The spin population of C5 in triplet tetramethyleneethane from energy bounds alone

Tetramethyleneethane, C₆H₈, is the planar all-trans zigzag CH₂–C(CH₂)–C(CH₂)–CH₂, numbered 1 to 4 in that order, with C5 on C2 and C6 on C3. Its chain bonds lie in the yz plane at ±30° to +y, with the even atoms towards +z, and all its angles are 120°. Its bonds, and their symmetric copies, are C1–C2 = 1.40, C2–C3 = 1.53, C2–C5 = 1.40 and C–H = 1.09 Å. Ĥ is the Coulomb Hamiltonian of 6 π electrons (38 more are frozen) in 6 orbitals: π₁² π₂² π₃¹ π₄¹ of Hartree–Fock (ROHF) in cc-pVDZ, and the 2 virtual π combinations closest to the STO-3G space. Its rounded integrals define a finite-basis problem, not the continuum one. Energies are in mEh, with totals counted from E(ROHF) = −231.740 Eh. The spin-averaged Fock levels are π₁ −466 (30% each on C2 and C3), π₂ −359 (19% each on C2 and C3), π₃ −117, π₄ −91, π₅ 266 (20% each on C2 and C3) and π₆ 419 (31% each on C2 and C3). Percentages are uncertified weights of orbitals on atoms and, below, of vectors in excitations i → a of the ROHF determinant (only the largest are listed).

ψ is the lowest of 99 ³Bu states (in C₂h), and A is the spin population of C5, n↑ − n↓ on that atom for the largest S_z, averaged over its C₂h images. Operators are projected on these states. Atomic orbitals are the valence STO-3G functions, projected on the active orbitals and Löwdin-orthogonalized. Enclose ⟨A⟩ in ψ from the concavity of the lowest energy of Ĥ + λA, using a sharp floor under the second level and these trial states, found anew at each λ in fixed orbitals: Ritz vectors in the Hartree–Fock determinant's Krylov spaces. Bounds are rounded outwards. Widths are taken from the printed bounds; other table entries, intermediate steps and diagnostics use unrounded values.

As exceptions, the worked example's bounds on ⟨A⟩, its δ, each λ* and ratios quoted in the text come from the printed numbers. The Ritz bound U is rounded up, and Temple's L down.

Shell by shell, ROHF gives 0.2500 (π₃) + 0.2500 (π₄) ≈ 0.500. A's spectrum lies between A₋ = −1 and A₊ = 1. With ψ as a trial state, the lowest ³Bu level of Ĥ + λ(A − 0.5) obeys E₀(λ) ≤ E₀(0) + λ(⟨A⟩ − 0.5). So ⟨A⟩ is enclosed by a Ritz bound U ≥ E₀(0) and Temple's L = E − σ²/(β − E) ≤ E₀(±λ), where E and σ are a trial state's mean energy and spread. β is the second level (at λ = 0, 55% π₂ → π₃) rounded down, and is proved by an untimed Cholesky factorization after lifting the lowest state. λ is in mEh.

Krylov 6 (6 functions) has U = −74.541. At λ = 10, L = −73.9492 − 4.8336²/(43 + 73.9492) ≈ −74.149, so ⟨A⟩ ≥ 0.5 + (−74.149 + 74.541)/10 ≈ 0.539. At λ = −10, L = −75.3480 − 4.3964²/(45 + 75.3480) ≈ −75.509, so ⟨A⟩ ≤ 0.5 + (−74.541 + 75.509)/10 ≈ 0.597.
λ | E | σ | β | L | ⟨A⟩
−50 | −80.714 | 11.9 | 50 | −81.800 | ≤ 0.646
−20 | −76.364 | 6.07 | 46 | −76.665 | ≤ 0.607
−10 | −75.348 | 4.40 | 45 | −75.509 | ≤ 0.597
−5 | −74.919 | 3.97 | 45 | −75.051 | ≤ 0.602
−2 | −74.687 | 3.88 | 44 | −74.814 | ≤ 0.637
0 | −74.542 | 3.90 | 44 | −74.671 | –
2 | −74.406 | 3.98 | 44 | −74.540 | ≥ 0.500
5 | −74.218 | 4.21 | 44 | −74.368 | ≥ 0.534
10 | −73.949 | 4.83 | 43 | −74.149 | ≥ 0.539
20 | −73.590 | 6.73 | 42 | −73.983 | ≥ 0.527
50 | −74.186 | 13.2 | 40 | −75.710 | ≥ 0.476

Summed over excited states, the uncertified curvature −E₀″(0) is χ = 2×0.370²/119 (55% π₂ → π₃) + 2×0.122²/251 (35% π₂ π₄ → π₃ π₅) + 2×0.107²/297 (34% π₂ → π₃) + … ≈ 0.00256. If the uncertainty δ = U − L(0) = 0.130 and χ stayed constant, ±λ would give a width of 2δ/λ + χλ, which is least, 0.052, at λ* = √(0.260/0.00256) ≈ 10. Of the actual 0.058, rounding aside, about 47% comes from the errors of L, 45% from curvature and the rest from the error of U.

For each trial space, trying round λ in a range set by λ*, the excitation gap and A's spread, and with the width in units of 0.0699, the distance from ROHF's 0.5000 to the uncertified true 0.5699:
trial | dimension | ms each | δ | λ* | best λ tried | lower | upper | width
ROHF | 1 | <0.1 | 980 | 870 | ±200 | A₋ | A₊ | 29
Krylov 2 | 2 | 0.1 | 81 | 250 | 200, −500 | −0.3 | A₊ | 19
Krylov 4 | 4 | 0.2 | 1.1 | 29 | ±20 | 0.48 | 0.65 | 2.4
Krylov 6 | 6 | 0.3 | 0.13 | 10 | ±10 | 0.539 | 0.597 | 0.83
Krylov 8 | 8 | 0.3 | 0.0045 | 1.9 | ±2 | 0.5649 | 0.5748 | 0.14

From Krylov 6 to Krylov 8, δ shrinks 29-fold and the width 5.9-fold. The ROHF value, 0.5000, is first excluded by Krylov 6, and Krylov 8 proves that correlation in this space raises ⟨A⟩ by 0.0649 to 0.0748. ⟨A⟩ is positive, as Krylov 4 is the first to prove. Of the uncertified shift, 0.0699, changes of spin occupation (chiefly π₁ +0.021, π₂ +0.053, π₃ −0.071, π₄ −0.072 and π₅ +0.053) supply −0.0160. The other 0.0859 is off-diagonal, A_pq times the spin density matrix, with its largest terms from π₁–π₅ (2×0.123×0.183 ≈ 0.045) and π₂–π₆ (2×0.121×0.169 ≈ 0.041).

Varying C2–C3, with new orbitals but λ kept near its best value above, Krylov 8 gives:
C2–C3 | ROHF value | β − U | δ | λ | lower | upper
1.30 Å | 0.5 | 92 | 0.013 | ±2 | 0.546 | 0.566
1.53 Å | 0.5 | 119 | 0.0045 | ±2 | 0.5649 | 0.5748
1.70 Å | 0.5 | 130 | 0.0023 | ±1 | 0.5715 | 0.5787
1.80 Å | 0.5 | 134 | 0.0015 | ±1 | 0.5743 | 0.5798